Delsarte–Yudin bounds for 22 axes on ℝP³ with the frame potential (1 − r²)^(7/2)

N = 22 undirected axes in ℝ⁴ act as classical particles. Two at an angle θ have the distance r = sin θ. (As unit quaternions they are orientations of a rigid body, and θ is half the rotation angle.) The energy E sums (1 − r²)^(7/2) over all 231 pairs, and E₀ is its minimum. Particles may coincide.

Bounds are rounded outwards (lower ones down, upper ones up). Gaps and the slack on the trial come from the printed bounds.

With t = cos²θ, a pair has f(t) = t^(7/2). The zonal polynomials of ℝP³ are P₁ = (4t − 1)/3, P₂ = (16t² − 12t + 1)/5, P₃ = (64t³ − 80t² + 24t − 1)/7, P₄ = (256t⁴ − 448t³ + 240t² − 40t + 1)/9, P₅ = (1024t⁵ − 2304t⁴ + 1792t³ − 560t² + 60t − 1)/11, … By the addition theorem, each structure factor S_k = 1 + (1/11) Σ_pairs P_k(t) is a sum of squares. For h = Σ c_k P_k,
E = 242 c₀ − 11 h(1) + Σ_pairs (f − h) + 11 Σ_(k≥1) c_k S_k,
so E₀ ≥ 242 c₀ − 11 h(1) if h ≤ f and c₁, c₂, … ≥ 0. Numerically f = 0.0647 + 0.370 P₁ + 0.396 P₂ + 0.155 P₃ + 0.0151 P₄ − 0.00119 P₅ + 0.000237 P₆ − (6.85×10⁻⁵) P₇ + … The negative P₅ term rules out h = f.

Linear programs find h, and interval arithmetic proves h ≤ f. The dual optimum (uncertified) gives a particle w partners at each contact point t, and its first negative S_k shows the least degree worth trying next.
degree | t (w) with w ≥ 0.01 | f(t) | lower bound | next S_k ≤ −0.002 (k ≤ 20) | seconds
1 | 0.214 (21) | 0.005 | 1.05 | S₂ = −2.5 | 0.03
2 | 0 (9.4), 0.389 (11.6) | 0, 0.037 | 4.668 | S₃ = −0.35 | 0.06
3 | 0.025 (10.7), 0.412 (10.3) | 2×10⁻⁶, 0.045 | 5.0753 | S₆ = −0.37 | 0.04
6 | 0 (5.3), 0.057 (5.6), 0.414 (10.1) | 0, 4×10⁻⁵, 0.046 | 5.0852 | – | 0.05

The best of 300 descents has, numerically, 6 kinds of site (6 + 6 + 3 + 3 + 2 + 2), with t from 0 to 0.502. Its S_k start 0.0011, 0.0018, 0.038, 2.7, 0.62, 0.33, 1.3. Its verified energy gives 5.0852 ≤ E₀ ≤ 5.1628. Relative to the upper bound, the gap is 80% at degree 1, 9.6% at 2, 1.7% at 3 and 1.5% at 6.

A short certificate is exactly
h = 0.05931 + 0.3351 P₁ + 0.3397 P₂ + 0.1094 P₃,
with h ≤ f proved on 12 subintervals. It has h(1) = 0.84351 against f(1) = 1, so E₀ ≥ 5.0744. Its slack on the trial is 0.0884. From unrounded values, the S_k supply 63.5% of that, including S₁ (4.4%), S₂ (7.7%) and S₃ (51.4%). The table shares out the rest, assigning the trial's pairs to the nearest local minimum of f − h.
t | P₁, P₂, P₃ | f | h | pairs | share of slack
0.025 | −0.3, 0.142, −0.064 | 2×10⁻⁶ | 2×10⁻⁷ | 119 | 15.2%
0.413 | 0.217, −0.245, −0.032 | 0.04527 | 0.04527 | 112 | 21.3%

The same h gives E₀ ≥ 0.029655N² − 0.421755N for every N.
N | lower | upper
20 | 3.426 | 3.791
21 | 4.221 | 4.432
22 | 5.0744 | 5.1628
23 | 5.9871 | 6.0784
24 | 6.9591 | 7.0334